The spin of six strongly repelling electrons on a seven-site cluster with 10 bonds

The seven sites have one orbital each, and the 10 bonds are 1–2–…–7, 1–6, 1–7, 2–5 and 3–6. The Hamiltonian is H = −t Σ hᵢⱼ + U Σ nᵢ↑nᵢ↓, where hᵢⱼ = Σσ (c†ᵢσ cⱼσ + h.c.) hops along a bond. Here t = −1, so energies are in units of |t|.

This finite Hubbard model holds six electrons, and E(S) is its lowest energy with total spin S. Which spin does the ground state have at large U, and from which U on can that be proved?

Each U that suffices for the proof is rounded up, as are bounds marked ≤, and any U up to which a trial state wins is rounded down. Ratios and percentages come from the printed numbers.

The one-electron levels are −2.7386, −1.2344, −0.5772, 0, 0.2625, 1.3126 and 2.9751. The fully polarized state fills the lowest six, for an energy of −2.9751 at any U. There is one hole, and the product of the matrix elements −t is positive around every loop, so Nagaoka's theorem puts that state among the lowest at U = ∞. Let T be the hopping, P project on states with no doubly occupied site, and Q = 1 − P. At U = ∞ only PTP is left.

S | multiplets in P | in Q | lowest of T | lowest of PTP
0 | 35 | 455 | −9.1004 | −2.6805
1 | 63 | 525 | −8.5232 | −2.8250
2 | 35 | 105 | −7.0263 | −2.9128
3 | 7 | 0 | −2.9751 | −2.9751

The septet wins at U = ∞, and since that state feels no repulsion, its energy E* ≈ −2.9751 is an upper bound at every U. For another spin, let γ be the height of PTP above E*, and κ the depth of T below E*, so that Q(H − E*)Q ≥ U − κ. With B = QTP, the Schur complement shows that this spin lies above E* once U > κ + ‖B(PTP − E*)⁻¹B†‖, and more crudely once U > κ + ‖B‖²/γ. For S = 2 the crude value is about 4.0512 + 13.83/0.0623. Keeping all of QHQ gives the exact U at which the spin passes E*. Each value is rounded up and verified (0.3 s in all), and covers every larger U.

S | κ | γ | ‖B‖² | U that suffices: crude | with the resolvent | with all of QHQ
0 | 6.1253 | 0.2946 | 23.95 | 87.5 | 46.4 | 39.5
1 | 5.5481 | 0.1501 | 20.31 | 141 | 48.7 | 42.3
2 | 4.0512 | 0.0623 | 13.83 | 227 | 50.1 | 45.5

So the ground state is a septet for every U ≥ 45.5. The crude test asks for 5.0 times that, and the resolvent for 1.10 times. Trial states show where full polarization fails. Moving the top electron to the lowest orbital with its spin reversed gains 4.0512, and costs U times the double occupancy Σ⟨nᵢ↑⟩⟨nᵢ↓⟩ = 0.6463×0.0940 + 0.8214×0.1912 + 2×0.7464×0.1984 + 0.6854×0.1058 + 0.7060×0.2092 + 0.6482×0.0030 ≈ 0.736. A Gutzwiller factor g on the doubly occupied amplitudes trades one for the other.

g | ⟨T⟩ − E* ≤ | double occupancy ≤ | beats E* for U <
1 | −4.0512 | 0.73612 | 5.50
0.7 | −3.8706 | 0.57751 | 6.70
0.5 | −3.3516 | 0.41087 | 8.15
0.3 | −2.1907 | 0.20069 | 10.91
0.2 | −1.3163 | 0.10039 | 13.11
0.1 | −0.3080 | 0.02714 | 11.34
0.05 | 0.2062 | 0.00693 | never

The best state with one reversed spin beats E* up to U = 45.4. The threshold for full polarization therefore lies between 45.4 and 45.5. The table's best Gutzwiller state gets to 29% of the latter. Uncertified values of E(S) − E*, for the spins that depend on U, are:

U | S = 0 | S = 1 | S = 2
1 | −4.798 | −4.518 | −3.353
2 | −3.714 | −3.668 | −2.739
5 | −2.138 | −2.035 | −1.478
10 | −1.026 | −0.936 | −0.644
20 | −0.327 | −0.301 | −0.206
50 | 0.066 | 0.024 | 0.007
100 | 0.183 | 0.088 | 0.035

Other electron numbers N < 7 go the same way.

N | E* | other S | κ | γ | ‖B‖² | U with the resolvent | with all of QHQ
2 | −4.4450 (S = 0) | 1 | −0.4720 | 0.4720 | 0.00 | 0 | 0
3 | −5.3785 (S = 1/2) | 3/2 | −0.8283 | 0.8283 | 0.00 | 0 | 0
4 | −5.3044 (S = 1) | 0 | 2.6416 | 0.2344 | 18.83 | 37.8 | 32.3
4 | the same | 2 | −0.7542 | 0.7542 | 0.00 | 0 | 0
5 | −4.4333 (S = 1/2) | 3/2 | 2.8555 | 0.0098 | 14.93 | 582 | 577
5 | the same | 5/2 | −0.1456 | 0.1456 | 0.00 | 0 | 0